A two-dimensional donor with Rashba coupling, in a Zeeman field

In effective atomic units, H = ½p² + 1.5(σ_xp_y − σ_yp_x) − 0.1σ_z − 1/r, with Pauli matrices σ. Enclose E, the second level with J_z = L_z + σ_z/2 = 1/2, in the 2D continuum.

Bounds, including intermediate ones, are rounded outwards (lower ones down, upper ones up), and each ε up to which W ≥ 0 is proved is rounded down. Gaps and percentages come from the printed numbers.

Without the attraction, H₀ has the lowest band ½p² − √((1.5p_y)² + (1.5p_x)² + 0.1²). At its minimum the spin makes an angle with the field whose cosine is 2/45, and the energy is E₀ = −1.5²/2 − 0.1²/4.5 ≈ −1.12722.

Giving 0.15p² to the attraction puts its second level in this sector, n = 3/2, at −(2/9)/0.3. Then the band of H₀ − 0.15p² starts at −1.5²/1.4 − 0.7·0.1²/4.5 ≥ −1.6087. Together, E ≥ −2.3495.

To prove E ≥ ε, show that H − ε has at most one negative eigenvalue. For a share t of the kinetic energy, write H − ε = [t(p² + λ²)/2 − 1/r] + W. The bracket is diagonal in the Sturmians, which are Coulomb functions with the common exponent λ and ⟨1/r⟩ = 1. Its entries are tλn − 1, with n = radial nodes + |m| + ½, so only the first few are negative. If W ≥ 0, then W ≥ WP(PWP)⁻¹PW for any projector P (Aronszajn), and with P on a few Sturmians that leaves a finite matrix.

Now P takes all Sturmians with n ≤ N. The upper bound is Rayleigh–Ritz's in the same shells, with its own λ, and both are checked in interval arithmetic.
N | functions | λ | t | lower | upper | gap/binding | seconds, given λ
3/2 | 3 | 1.9 | 0.26 | −2.00 | −0.3 | 4.3 | 0.009
5/2 | 5 | 1.9 | 0.2 | −1.78 | −1.13 | 1.7 | 0.009
9/2 | 9 | 1.9 | 0.15 | −1.597 | −1.441 | 0.40 | 0.01
13/2 | 13 | 1.9 | 0.13 | −1.539 | −1.503 | 0.092 | 0.009
19/2 | 19 | 1.9 | 0.127 | −1.5201 | −1.5175 | 0.0066 | 0.01
27/2 | 27 | 1.9 | 0.126 | −1.518849 | −1.518788 | 1.6e-4 | 0.01
39/2 | 39 | 1.9 | 0.126 | −1.51882008 | −1.51881991 | 4.3e-7 | 0.01
With E₀ = −2029/1800, the binding energy obeys 0.39159768 ≤ E₀ − E ≤ 0.39159786, and relative gaps use its lower end. The earlier lower bound falls short of the best upper one by 212% (shared kinetic energy).

At N = 27/2 and λ = 1.9, a small t leaves more Sturmians with tλn < 1, and a large t makes W ≥ 0 fail sooner:
t | 1/(tλ) | W ≥ 0 is proved up to ε = | lower
0.01 | 52.6 | −1.1567 | none found
0.03 | 17.5 | −1.2161 | none found
0.07 | 7.52 | −1.3381 | −1.51901
0.126 | 4.18 | −1.5166 | −1.518849
0.25 | 2.11 | −1.9530 | −1.954

The best Ritz function's moments (uncertified) are ⟨1/r⟩ ≈ 0.689, ⟨r⟩ ≈ 1.98, ⟨σ_xp_y − σ_yp_x⟩ ≈ −1.55 and ⟨σ_z⟩ ≈ 0.0972. The weights of abs(m) = 0 and 1 are 0.5486 and 0.4514.

Other levels, bounded the same way:
sector | level | lower | upper | level − E ≥ | ≤
J_z = −1/2 | 1 | −3.78751 | −3.78725 | −2.26870 | −2.26842
J_z = 3/2 | 1 | −1.90111 | −1.90110 | −0.38230 | −0.38227
J_z = −3/2 | 1 | −1.88518 | −1.88516 | −0.36637 | −0.36633
J_z = 1/2 | 1 | −3.87604 | −3.87581 | −2.35723 | −2.35698

Varying the Zeeman field:
Zeeman field | E₀ | binding at least | at most
0 | −1.125 | 0.38684 | 0.38685
0.05 | −1013/900 | 0.38909 | 0.38910
0.1 | −2029/1800 | 0.39159 | 0.39160
0.2 | −2041/1800 | 0.39740 | 0.39741
0.4 | −2089/1800 | 0.41220 | 0.41221